LiBe⁶⁺ at a bond length of 0.25: bounding the mean inverse distance from the nucleus of charge 3 from both sides by a moment bootstrap

An electron moves around two fixed nuclei on the z axis: A, of charge 4, at z = −0.125, and B, of charge 3, at z = 0.125. Its distances are a from A and b from B. E is the ground-state energy. In atomic units, without the constant Coulomb energy between A and B,
  H = −∇²/2 + V, with V = −4/a − 3/b.
Take it as known from a trial state that E ≤ −18.6758. The trial state's other means are not bounds, however. The task is to bound the mean inverse distance from the nucleus of charge 3 in the exact state, without a basis set.

Use the prolate spheroidal coordinates λ = 4(a + b) and μ = 4(a − b), and let p = λ² − μ², so that λ ≥ 1, −1 ≤ μ ≤ 1 and V = 8μ/p − 56λ/p. The lowest state is unique and has no nodes, so it is a function of λ and μ. With Δ = ∇²,
  |∇λ|² = 64(λ² − 1)/p, |∇μ|² = 64(1 − μ²)/p, ∇λ·∇μ = 0, Δλ = 128λ/p, Δμ = −128μ/p.
The quantity to bound is the mean of O = 8λ/p + 8μ/p. In the trial state, which comes from a large variational calculation, this mean is about 4.27 (computed).

Let ψ be the lowest state, ⟨X⟩ the mean of X with weight |ψ|², and g = ∇ ln ψ. For any function f, ⟨f(H − E)⟩ = 0, which after integrating by parts reads
  ⟨f|g|²/2 + f(V − E) − Δf/4⟩ = 0.
For any vector field Y, integrating by parts gives
  ⟨Y·g + div Y/2⟩ = 0,
where div(h∇v) = ∇h·∇v + hΔv. Here Y and ∇f must stay bounded near the charges, have no jumps, and grow at most like a power, so that no boundary term is left. The bootstrap keeps a few of these identities, forgets that they come from a wave function, and allows any probability distribution of the configuration and of g that satisfies them. The bound is the most extreme mean of any allowed distribution. An identity that this distribution already satisfies can't improve it alone. One that it violates may not either, if other distributions tie with it. To prove a bound, add the identities with multipliers, so that f and Y become sums. Completing the square in g gives
  ⟨f(V − E) − Δf/4 + div Y/2 − |Y|²/(2f)⟩ ≤ 0, provided that f ≥ 0.
As f ≥ 0, this stays true with E raised to −18.6758. Call the function in these brackets U. Then if O + U ≥ C everywhere, ⟨O⟩ ≥ C, and if O − U ≤ C everywhere, ⟨O⟩ ≤ C. “Proved” means that this was verified rigorously for all configurations by Bernstein subdivision. Proved bounds are rounded outwards. Limits are for ε → 0⁺, and a vanishing probability can still add to a mean that is large there. The distributions are rounded, so they meet even the kept identities only to within about 3% of their terms.

Each round scans a list of 26 simple identities for single additions, taking each f with its matching Y. It also looks for groups, by adding all the identities up to some degree and, if they gain, dropping the least useful in turn. It sets aside additions that gain too little, are numerically doubtful, or would bring more than 6 new identities or 14 in all. Of the rest it keeps the one with the largest estimate of ln(old gap/new gap)/(n + 1), even if another has a better bound. Here n is the number of identities added, and the gap is to the trial state's mean of O. Any other additions shown are picked afterwards, and only if their bounds are worse and don't nearly tie. The tests on the distributions also come afterwards, and play no part in the choice.

First the lower bound. Start with (1) and (2):
  (1) f = 1: ⟨|g|²⟩/2 + 8⟨μ/p⟩ − 56⟨λ/p⟩ − E = 0.
  (2) Y = ∇λ: ⟨∇λ·g⟩ + 64⟨λ/p⟩ = 0.
These alone give nothing beyond the range of O itself (computed).

Round 1. Some of the candidate identities:
  (3) f = μ: ⟨μ|g|²⟩/2 + 32⟨μ/p⟩ − 56⟨λμ/p⟩ + 8⟨μ²/p⟩ − E⟨μ⟩ = 0.
  (4) Y = μ∇λ: ⟨μ∇λ·g⟩ + 64⟨λμ/p⟩ = 0.
  (5) Y = μ∇μ: ⟨μ∇μ·g⟩ + 32⟨1/p⟩ − 96⟨μ²/p⟩ = 0.
  (6) Y = ∇μ: ⟨∇μ·g⟩ − 64⟨μ/p⟩ = 0.
  (7) Y = λ∇μ: ⟨λ∇μ·g⟩ − 64⟨λμ/p⟩ = 0.
Adding identities to those kept so far would give (computed):
  (3) and (4): ⟨O⟩ ≥ 0.4
  (5): ⟨O⟩ ≥ 1.6
  (6): ⟨O⟩ ≥ 3.6
  (7): ⟨O⟩ ≥ 0.8
Keep (6). With f = 0.337 and Y = 0.17∇λ + 0.167∇μ, ⟨O⟩ ≥ 3.54 is proved.

Round 2. Some of the candidate identities:
  (8) f = λ: ⟨λ|g|²⟩/2 − 32⟨λ/p⟩ − 56⟨λ²/p⟩ + 8⟨λμ/p⟩ − E⟨λ⟩ = 0.
  (9) Y = λ∇λ: ⟨λ∇λ·g⟩ + 96⟨λ²/p⟩ − 32⟨1/p⟩ = 0.
  (10) f = μ²: ⟨μ²|g|²⟩/2 − 32⟨1/p⟩ + 96⟨μ²/p⟩ − 56⟨λμ²/p⟩ + 8⟨μ³/p⟩ − E⟨μ²⟩ = 0.
  (11) Y = μ²∇λ: ⟨μ²∇λ·g⟩ + 64⟨λμ²/p⟩ = 0.
Adding identities to those kept so far would give (computed):
  (7): no gain (meaning under about 1% of what is left to gain)
  (5): ⟨O⟩ ≥ 3.66
  (4): no gain
  (10) and (11): ⟨O⟩ ≥ 3.66
  (3), (4), (5), (7), (8) and (9): ⟨O⟩ ≥ 4.07
Keep (3), (4), (5), (7), (8) and (9). Leaving one of them out would give, for example (computed):
  (3), (4), (5), (8) and (9) alone: ⟨O⟩ ≥ 3.96
  (3), (4), (5), (7) and (8) alone: ⟨O⟩ ≥ 3.78
With f = 0.5186 + 0.1126λ − 0.116μ and Y = (0.34 + 0.086λ − 0.1μ)∇λ + (0.06 + 0.06λ − 0.1μ)∇μ, ⟨O⟩ ≥ 4.06 is proved.
The allowed distribution with the smallest ⟨O⟩ is about this one (computed), which no wave function has:
  probability 0.32 at λ = 2.24, μ = 0.51 (0.22 from B), with g = −0.677∇λ − 0.2∇μ
  probability 0.31 at λ = 2.46, μ = −1 (on the axis, 0.18 from A), with g = −0.715∇λ − 0.337∇μ
  probability 0.19 at λ = 2.44, μ = 0.64 (0.23 from B), with g = −0.676∇λ − 0.2∇μ
  probability 0.18 at λ = 1.14, μ = −0.26 (0.11 from A), with g = −0.685∇λ − 0.228∇μ
  probability 0.29ε at λ = 1/ε + 1, μ = 0 (far away, in the midplane), with g = −0.764∇λ − 0.533∇μ

Round 3. Some of the candidate identities, tested on this distribution with E = −18.6758:
  (12) Y = μ²∇μ: ⟨μ²∇μ·g⟩ + 64⟨μ/p⟩ − 128⟨μ³/p⟩ = 0.
    Here the left side is −0.41 − 2.76 + 5.89 ≈ 2.72.
  (13) Y = λ²μ∇μ: ⟨λ²μ∇μ·g⟩ + 32⟨λ²/p⟩ − 96⟨λ²μ²/p⟩ = 0.
    Here the left side is −1.9 + 35.3 − 53.3 ≈ −19.9.
  (14) f = λ²: ⟨λ²|g|²⟩/2 + 32⟨1/p⟩ − 96⟨λ²/p⟩ − 56⟨λ³/p⟩ + 8⟨λ²μ/p⟩ − E⟨λ²⟩ = 0.
    Here the left side tends to +∞.
  (15) Y = λ²∇λ: ⟨λ²∇λ·g⟩ + 128⟨λ³/p⟩ − 64⟨λ/p⟩ = 0.
    Here the left side tends to −∞.
  (11) as above.
    Here the left side is −20.4 + 15.1 ≈ −5.3.
Adding identities to those kept so far would give (computed):
  (12): ⟨O⟩ ≥ 4.096
  (13): ⟨O⟩ ≥ 4.151
  (14) and (15): ⟨O⟩ ≥ 4.104
  (11): ⟨O⟩ ≥ 4.139
Keep (13). With f = 0.4618 + 0.1572λ − 0.08μ and Y = (0.3185 + 0.12λ − 0.066μ)∇λ + (0.1196 + 0.04λ − 0.07μ − 0.007λ²μ)∇μ, ⟨O⟩ ≥ 4.147 is proved.

Round 4. Some of the candidate identities:
  (16) f = λμ: ⟨λμ|g|²⟩/2 + 8⟨λμ²/p⟩ − 56⟨λ²μ/p⟩ − E⟨λμ⟩ = 0.
  (17) Y = λμ∇λ: ⟨λμ∇λ·g⟩ + 96⟨λ²μ/p⟩ − 32⟨μ/p⟩ = 0.
  (18) f = λ³: ⟨λ³|g|²⟩/2 + 96⟨λ/p⟩ − 192⟨λ³/p⟩ − 56⟨λ⁴/p⟩ + 8⟨λ³μ/p⟩ − E⟨λ³⟩ = 0.
  (19) Y = λ³∇λ: ⟨λ³∇λ·g⟩ + 160⟨λ⁴/p⟩ − 96⟨λ²/p⟩ = 0.
Adding identities to those kept so far would give (computed):
  (16) and (17): ⟨O⟩ ≥ 4.154
  (18) and (19): ⟨O⟩ ≥ 4.181
  (12): ⟨O⟩ ≥ 4.212
Keep (12). With f = 0.3964 + 0.1444λ − 0.251μ and Y = (0.265 + 0.11λ − 0.192μ)∇λ + (0.0105 + 0.05λ − 0.08μ + 0.03μ² − 0.0064λ²μ)∇μ, ⟨O⟩ ≥ 4.209 is proved.

Now the upper bound. Start with (1) and (2).
With f = 1 and Y = ∇λ, ⟨O⟩ ≤ 13.4 is proved.
The allowed distribution with the largest ⟨O⟩ is about this one (computed), which no wave function has:
  probability 0.66 at λ = 3, μ = 1 (on the axis, 0.25 from B), with g = −∇λ
  probability 0.34 at λ = 3, μ = −1 (on the axis, 0.25 from A), with g = −∇λ
  probability 1.3ε at λ = 1 + ε, μ = 1 (at B), with g = −∇λ

Round 1. Some of the candidate identities, tested on this distribution with E = −18.6758:
  (6) as above.
    Here the left side is 0 − 44.2 ≈ −44.2.
  (4) as above.
    Here the left side is −20.5 + 49.3 ≈ 28.8.
  (5) as above.
    Here the left side is 0 + 24.8 − 74.4 ≈ −49.6.
  (8) as above.
    Here the left side is 96.0 − 32.8 − 99.4 + 6.2 + 56.0 ≈ 26.0.
  (9) as above.
    Here the left side is −192 + 170 − 25 ≈ −47.
Adding identities to those kept so far would give (computed):
  (6): ⟨O⟩ ≤ 10.4
  (4): no gain
  (5): ⟨O⟩ ≤ 5.2
  (8) and (9): no gain
Keep (5). With f = 1 and Y = 0.8∇λ − 0.25μ∇μ, ⟨O⟩ ≤ 5.21 is proved.
The allowed distribution with the largest ⟨O⟩ is about this one (computed), which no wave function has:
  probability 0.56 at λ = 1.81, μ = 0.61 (0.15 from B), with g = −0.8∇λ + 0.15∇μ
  probability 0.44 at λ = 1.81, μ = −0.61 (0.15 from A), with g = −0.8∇λ − 0.15∇μ

Round 2. Some of the candidate identities, tested on this distribution with E = −18.6758:
  (8) as above.
    Here the left side is 29.3 − 19.9 − 63.2 + 0.4 + 33.8 ≈ −19.6.
  (9) as above.
    Here the left side is −73 + 108 − 11 ≈ 24.
  (3) as above.
    Here the left side is 1.19 + 0.81 − 2.55 + 1.03 + 1.37 ≈ 1.85.
  (4) as above.
    Here the left side is −2.94 + 2.92 ≈ −0.02.
  (6) as above.
    Here the left side is 0.25 − 1.61 ≈ −1.36.
  (14) as above.
    Here the left side is 53 + 11 − 108 − 114 + 0.7 + 61 ≈ −96.
Adding identities to those kept so far would give (computed):
  (8) and (9): no gain
  (3) and (4): ⟨O⟩ ≤ 5.11
  (6): ⟨O⟩ ≤ 5.17
  (4): no gain
  (8) and (14): ⟨O⟩ ≤ 4.68
Keep (8) and (14). Leaving one of them out would give, for example (computed):
  (14) alone: no gain
  (8) alone: no gain
With f = 1.085 − 0.062λ + 0.007λ² and Y = 0.77∇λ − 0.25μ∇μ, ⟨O⟩ ≤ 4.7 is proved.
The allowed distribution with the largest ⟨O⟩ is about this one (computed), which no wave function has:
  probability 0.4 at λ = 3.6, μ = 0.5 (0.39 from B), with g = −0.808∇λ + 0.13∇μ
  probability 0.31 at λ = 1.41, μ = −0.63 (0.098 from A), with g = −0.761∇λ − 0.16∇μ
  probability 0.29 at λ = 1.56, μ = 0.61 (0.12 from B), with g = −0.766∇λ + 0.15∇μ

Round 3. Some of the candidate identities, tested on this distribution with E = −18.6758:
  (15) as above.
    Here the left side is −295 + 326 − 39 ≈ −8.
  (6) as above.
    Here the left side is −0.16 + 1.36 ≈ 1.20.
  (3) as above.
    Here the left side is 3.98 − 0.68 − 0.98 + 1.10 + 3.39 ≈ 6.81.
  (4) as above.
    Here the left side is −9.86 + 1.12 ≈ −8.74.
  (9) as above.
    Here the left side is −99 + 109 − 12 ≈ −2.
  (7) as above.
    Here the left side is 0.33 − 1.12 ≈ −0.79.
  (12) as above.
    Here the left side is −0.11 − 1.36 + 1.64 ≈ 0.17.
Adding identities to those kept so far would give (computed):
  (15): ⟨O⟩ ≤ 4.66
  (6): ⟨O⟩ ≤ 4.65
  (3), (4), (6), (7), (9) and (12): ⟨O⟩ ≤ 4.48
Keep (3), (4), (6), (7), (9) and (12). Leaving one of them out would give, for example (computed):
  (3), (4), (6), (9) and (12) alone: ⟨O⟩ ≤ 4.52
  (3), (4), (6), (7) and (9) alone: ⟨O⟩ ≤ 4.60
With f = 1.016 − 0.127λ + 0.278μ + 0.007λ² and Y = (0.692 − 0.05λ + 0.21μ)∇λ + (0.2 − 0.05λ − 0.185μ − 0.06μ²)∇μ, ⟨O⟩ ≤ 4.49 is proved.
The allowed distribution with the largest ⟨O⟩ is about this one (computed), which no wave function has:
  probability 0.43 at λ = 3.58, μ = −0.12 (0.43 from A), with g = −0.79∇λ − 0.069∇μ
  probability 0.29 at λ = 1.48, μ = −0.68 (0.10 from A), with g = −0.726∇λ − 0.342∇μ
  probability 0.28 at λ = 1.51, μ = 0.59 (0.12 from B), with g = −0.737∇λ + 0.0055∇μ

Round 4. Some of the candidate identities, tested on this distribution with E = −18.6758:
  (10) as above.
    Here the left side is 3.0 − 11.1 + 12.3 − 10.8 − 0.2 + 4.4 ≈ −2.4.
  (11) as above.
    Here the left side is −7.6 + 12.3 ≈ 4.7.
  (16) as above.
    Here the left side is −4.27 + 1.54 + 5.97 − 4.24 ≈ −1.00.
  (17) as above.
    Here the left side is 10.2 − 10.2 + 1.0 ≈ 1.0.
  (20) Y = λμ∇μ: ⟨λμ∇μ·g⟩ + 32⟨λ/p⟩ − 96⟨λμ²/p⟩ = 0.
    Here the left side is 2.1 + 18.8 − 18.5 ≈ 2.4.
  (15) as above.
    Here the left side is −297 + 331 − 38 ≈ −4.
Adding identities to those kept so far would give (computed):
  (10) and (11): ⟨O⟩ ≤ 4.415
  (16) and (17): ⟨O⟩ ≤ 4.467
  (20): ⟨O⟩ ≤ 4.451
  (15): ⟨O⟩ ≤ 4.474
Keep (10) and (11). Leaving one of them out would give, for example (computed):
  (11) alone: ⟨O⟩ ≤ 4.450
  (10) alone: ⟨O⟩ ≤ 4.463
With f = 1.0602 − 0.1495λ + 0.223μ + 0.0083λ² + 0.035μ² and Y = (0.7025 − 0.06λ + 0.17μ + 0.034μ²)∇λ + (0.16 − 0.04λ − 0.157μ − 0.04μ²)∇μ, ⟨O⟩ ≤ 4.42 is proved.

Together, 4.209 ≤ ⟨O⟩ ≤ 4.42.